Cutting a C₂₄H₁₈ hydrocarbon with four hexagons into fragments: lower bounds in the Hubbard model

The molecule is C₂₄H₁₈, with the SMILES C=C(C=Cc1ccccc1)c1c2ccccc2cc2ccccc12. Its 24 carbons, numbered in that order, have one π orbital each, and the 27 bonds are 1–2–…–10, 11–12–…–24, 2–11, 5–10, 11–24, 12–17 and 19–24. The Hamiltonian is H = −t Σ hᵢⱼ + U Σ nᵢ↑nᵢ↓, where hᵢⱼ = Σσ (c†ᵢσ cⱼσ + h.c.) hops along a bond. Here t = 1 and U = 3, so energies are in units of t.

We bound E₀, the lowest energy of this finite lattice model with 24 π electrons, using interacting pieces of at most six atoms.

Bounds are rounded outwards (lower ones down, upper ones up), unless marked “about”. Gaps and percentages come from the printed numbers.

From above, the best determinant found, which breaks spin symmetry with |n↑ − n↓| up to 0.81, gives −15.772 and a matrix-product state of bond dimension 300 gives E₀ ≤ −18.388, with a hopping energy of −28.9. For a lower bound, put xᵢ = nᵢ − 1 and qᵢ = xᵢ²/2. Since Σxᵢ = 0, the on-site terms equal 3Σqᵢ. If H is cut into pieces, E₀ is at least the sum of their lowest eigenvalues, each taken over all electron numbers N and spins S (Anderson's bound).

Start with the bonds. Each term is shared equally among those of the 27 pieces that contain it. Like pieces share a row.

piece | how many | N, S | energy ≥
−h₁₂ + 3q₁ + q₂ | 1 | 2, 0 | −1.2361
−h₂₃ + q₂ + (3/2)q₃ | 10 | 2, 0 | −1.4704
−h₂,₁₁ + q₂ + q₁₁ | 5 | 2, 0 | −1.5616
−h₃₄ + (3/2)(q₃ + q₄) | 11 | 2, 0 | −1.3861

So E₀ ≥ −1.2361 − 10×1.4704 − 5×1.5616 − 11×1.3861 = −38.9952. The pieces' ground states disagree: ⟨q₂⟩ is 0.138 in {1, 2} but 0.189 in {2, 11} (the symmetry-averaged trial state has 0.151). Moving a little of a term to the piece where it contributes the higher energy raises the sum.

The next table tunes the shares, then adds a free-electron piece that spans the whole graph (its minimum is −Σ|one-electron levels|), and then lets overlapping pieces trade terms Sᵢ·Sⱼ, xᵢxⱼ and longer hops that cancel in the sum. A piece that lies inside a larger one is dropped. A linking piece is a bond that those rings miss, with its neighbours if that makes at most six.

pieces | how many | atoms in each | equal | tuned | free piece | trades | gap/hopping energy | seconds
bonds | 27 | 2 | −39.00 | −38.93 | −28.32 | −28.32 | 34% | 3.4
stars (an atom and its neighbours) | 23 | 3–4 | −23.95 | −21.53 | −21.53 | −21.41 | 10% | 4.9
connected triples | 37 | 3 | −26.12 | −24.28 | −23.20 | −23.12 | 16% | 10
hexagons with linking pieces | 8 | 4–6 | −21.98 | −20.98 | −20.77 | −20.44 | 7.1% | 22
connected sets of four | 58 | 4 | −26.13 | −21.09 | −21.09 | −20.25 | 6.4% | 33
bonds with all their neighbours | 26 | 4–6 | −23.72 | −20.75 | −20.75 | −19.76 | 4.7% | 45

For the bonds with all their neighbours, the three steps remove 56%, 0% and 19% of the equal shares' gap. The connected sets of four end above the hexagons with linking pieces, although the latter have up to six atoms. Without the free piece, the tuned bonds do worse than simply dropping U, which gives about −32.67.

Here is a whole certificate on the bonds with all their neighbours, with the shares from the column “tuned” rounded. Three pieces are left with no terms. Copies are images under the symmetries of H. A piece's slack is its mean in the symmetry-averaged trial state less its bound.

piece | copies | N, S | energy ≥ | slack
−0.75h₁₂ − 0.85h₂₃ − 0.4h₂,₁₁ − 0.55h₃₄ + 2.2q₁ + 2.25q₂ + 2.7q₃ + 0.5q₄ − 0.15q₁₁ | 1 | 4, 0 or 6, 0 | −1.883 | 0.130
−0.25h₁₂ − 0.15(h₂₃ + h₁₁,₁₂ + h₁₁,₂₄) − 0.3h₂,₁₁ + 0.8q₁ + 0.75q₂ − 0.05q₃ + 0.95q₁₁ | 1 | tie, 5 to 7 electrons | −0.714 | 0.084
−0.15(h₂,₁₁ + h₁₁,₂₄ + h₁₂,₁₇) − 0.35h₁₁,₁₂ − 0.2h₁₂,₁₃ + 0.95q₁₁ + 1.05q₁₂ + 0.15q₁₃ − 0.05q₁₇ | 2 | tie, 4 to 8 electrons | −0.733 | 0.127
−0.45h₃₄ − 0.7h₄₅ − 0.4(h₅₆ + h₅,₁₀) + 0.35q₃ + 2.4q₄ + 1.9q₅ + 0.25(q₆ + q₁₀) | 1 | 5, 1/2 | −1.459 | 0.182
−0.15h₄₅ − 0.25h₅₆ − 0.2h₅,₁₀ − 0.05h₆₇ + 0.05q₄ + 0.75q₅ + 0.55q₆ − 0.05q₇ + 0.1q₁₀ | 2 | 5, 1/2 | −0.501 | 0.054
−0.15h₅₆ − 0.6h₆₇ − 0.45h₇₈ − 0.2q₅ + 1.6q₆ + 1.85q₇ + 0.5q₈ | 2 | 3, 1/2 or 5, 1/2 | −0.967 | 0.106
−0.35h₆₇ − 0.45h₇₈ − 0.1h₈₉ + 0.5q₆ + 1.35q₇ + q₈ − 0.15q₉ | 2 | 3, 1/2 or 5, 1/2 | −0.751 | 0.087
−0.35h₁₁,₁₂ − 0.7h₁₂,₁₃ − 0.3h₁₂,₁₇ − 0.4h₁₃,₁₄ + 0.15q₁₁ + 2.05(q₁₂ + q₁₃) + 0.35q₁₄ − 0.05q₁₇ | 2 | 5, 1/2 | −1.308 | 0.181
−0.1h₁₂,₁₃ − 0.45h₁₃,₁₄ − 0.3h₁₄,₁₅ − 0.1q₁₂ + q₁₃ + 1.35q₁₄ + 0.3q₁₅ | 2 | 4, 0 | −0.696 | 0.074
−0.3h₁₂,₁₇ − 0.25h₁₅,₁₆ − 0.65h₁₆,₁₇ − 0.55h₁₇,₁₈ − 0.05q₁₂ + 0.1q₁₅ + 1.6q₁₆ + 1.95q₁₇ + 0.55q₁₈ | 2 | 4, 0 or 6, 0 | −1.345 | 0.172
−0.25h₁₂,₁₇ − 0.3h₁₆,₁₇ − 0.4h₁₇,₁₈ − 0.05h₁₈,₁₉ + 0.05q₁₂ + 0.1q₁₆ + 1.3q₁₇ + 0.95q₁₈ − 0.1q₁₉ | 2 | 4, 1 or 6, 1 | −0.761 | 0.117
−0.15h₁₃,₁₄ − 0.55h₁₄,₁₅ − 0.5h₁₅,₁₆ − 0.2q₁₃ + 1.15q₁₄ + 1.9q₁₅ + 0.75q₁₆ | 2 | 4, 0 | −0.985 | 0.096
−0.15h₁₄,₁₅ − 0.25h₁₅,₁₆ − 0.05h₁₆,₁₇ + 0.15q₁₄ + 0.7q₁₅ + 0.55q₁₆ − 0.05q₁₇ | 2 | 3, 1/2 or 5, 1/2 | −0.373 | 0.040

So E₀ ≥ −1.883 − 0.714 − 2×0.733 − 1.459 − 2×0.501 − 2×0.967 − 2×0.751 − 2×1.308 − 2×0.696 − 2×1.345 − 2×0.761 − 2×0.985 − 2×0.373 = −20.896. The slacks of all copies add up to 2.504, which is this certificate's gap up to rounding, and 14% of that lies in the piece on {11, 12, 13, 14, 17} and its image. The best entry in the table of all the cuts gives −19.76 ≤ E₀ ≤ −18.388.